Bosons with pair hopping on the square lattice at filling 1

Each site of the infinite square lattice holds any number of bosons, n = b†b. A site has 4 neighbours.
H = −Σ_⟨ij⟩ K_ij + Σ u_i, with K_ij = b_i†b_j + ¼b_i†²b_j² + h.c. and u = 4n(n − 1).
Bound e, the lowest energy per site at mean density ⟨n⟩ = 1.

Bounds and percentage ranges are rounded outwards (lower ends down, upper ends up). Gaps and other percentages come from the printed numbers.

Anderson's bound writes H as a sum of overlapping cluster Hamiltonians h, each at least its lowest level. Single bonds need no chemical potential here. Each h conserves N = Σ n, so small N can be diagonalized (levels at or near the minimum are rounded down, to certified floors). For the tail of large N, h is bounded by a sum of one-site floors, since K_ij ≤ κ_i + κ_j with κ = ¾n + ¼n².
A bond has h = −K₁₂ + ¼(u₁ + u₂). On |1, 1⟩, |2, 0⟩ (symmetrized) it is [0, −2; −2, 3/2]. For N = 0…3 the lowest levels are 0, −1, −1.3861, −0.969. For whole n the floor is 0.75n² − 1.75n ≥ 0.6n − 1.7 on each end, so h ≥ 0.6N − 3.4, which is at least −1 from N = 4 on. So e ≥ 2 × (−1.3861) ≥ −2.773.

For the star of bonds around a site, let h be 0.58u − 0.5n at the centre, plus the mean of 0.42u + 0.4n − 2K over its 4 neighbours. For N = 0…10 the lowest levels are 0, −1.244, −1.78, −2.113, −2.2801, −2.2806, −2.1, −1.741, −1.208, −0.504, 0.372. For whole n the floor is 1.82n² − 4.32n ≥ 0.7n − 3.2 on the centre and 0.295n² − 0.695n ≥ 0.7n − 1.61 on each of 4 tips, so h ≥ 0.7N − 9.64, which is at least −1.94 from N = 11 on. The stars add up to H with u replaced by u − 0.1n, so e ≥ 0.1 − 2.2806 ≥ −2.181.

Trial states bound e from above. The best Gutzwiller product of one-site states that was found has probabilities P(0), P(1), … ≈ 0.234, 0.560, 0.181, 0.023, 0.002, <0.001, … with |⟨b⟩| = 0.94. From its unrounded amplitudes, on-site energy 2.105 and hopping −3.936 give e ≤ −1.831. Products of clusters of 2 sites, holding 1/4 of the bonds, give −1.850. Those of 4 sites, holding 1/2 of the bonds, give −1.874.

In the table, a cluster's bonds first have equal weights within a class, each with its share of its ends. Then each u, n and bond gets its own weight. The chemical potential is optimized for every entry. Sectors up to the listed N are certified one by one, on symmetric states, which hold the lowest level by Perron–Frobenius. A double star is a bond and every bond that touches it. 'With all neighbours' adds every adjacent site, and all bonds among them. Gaps from the reweighted bounds to −1.874 are relative to T = 3.92, the size of the hopping energy in the cluster product.
clusters | sites | N ≤ | states in the largest sector | e ≥ (equal) | e ≥ (reweighted) | gap | seconds
bonds | 2 | 24 | 13 | −2.773 | −2.773 | 23% | 0.04
4-rings | 4 | 8 | 29 | −2.301 | −2.301 | 11% | 0.03
stars | 5 | 10 | 94 | −2.191 | −2.181 | 7.8% | 0.09
two 4-rings on one bond | 6 | 12 | 1596 | −2.171 | −2.151 | 7.1% | 0.3
double stars | 8 | 19 | 20449 | −2.109 | −2.080 | 5.3% | 5
bonds with all neighbours | 8 | 19 | 167739 | −2.102 | −2.077 | 5.2% | 63

Once averaged over the lattice's symmetries, a state has the same ⟨n⟩, ⟨u⟩ and ⟨K⟩ throughout each class, and reweighting exploits that. The optimum of the equally weighted bonds with all neighbours has these uncertified averages:
part | averages | its best share of the class's u or K
α: 2 sites of degree 4 | ⟨n⟩ = 1.00, ⟨u⟩ = 1.90 | 0.64
β: 2 sites of degree 1 | ⟨n⟩ = 0.99, ⟨u⟩ = 1.65 | 0.08
γ: 4 sites of degree 2 | ⟨n⟩ = 1.00, ⟨u⟩ = 1.83 | 0.28
1 bond α–α | ⟨K⟩ = 1.93 | 0.26
2 bonds α–β | ⟨K⟩ = 1.97 | 0.20
4 bonds α–γ | ⟨K⟩ = 1.96 | 0.48
2 bonds γ–γ | ⟨K⟩ = 2.02 | 0.06
After reweighting, ⟨u⟩ = 1.88 on sites and ⟨K⟩ = 1.98 on bonds. Leaving the weights of n, of u or of the bonds unoptimized gives −2.080, −2.099 or −2.099. With all weights free, also making equivalent sites agree on every P(n) up to n = 4 adds nothing visible. At the reweighted optimum (−2.077) the 8-site cluster has N = 8, and P(n) ≈ 0.215, 0.589, 0.178, 0.017, 0.001, <0.001, … on a site of degree 4, against 0.229, 0.568, 0.180, 0.022, 0.001, <0.001, … in the cluster product. Thus −2.077 ≤ e ≤ −1.874, and the Gutzwiller bound is too high by 1.0% to 6.3% of T.

With the hopping scaled by s, using reweighted two 4-rings on one bond:
s | e ≥ | Gutzwiller e ≤ | its largest |⟨b⟩|
1/4 | −0.097 | 0.000 | 0
1/2 | −0.480 | −0.194 | 0.72
3/4 | −1.216 | −0.908 | 0.88
5/4 | −3.179 | −2.857 | 0.96
As e is concave in s, the true hopping energy at s = 1 is at least (−3.179 + 1.874)/0.25 = −5.22 and at most (−1.874 + 0.48)/0.5 = −2.788.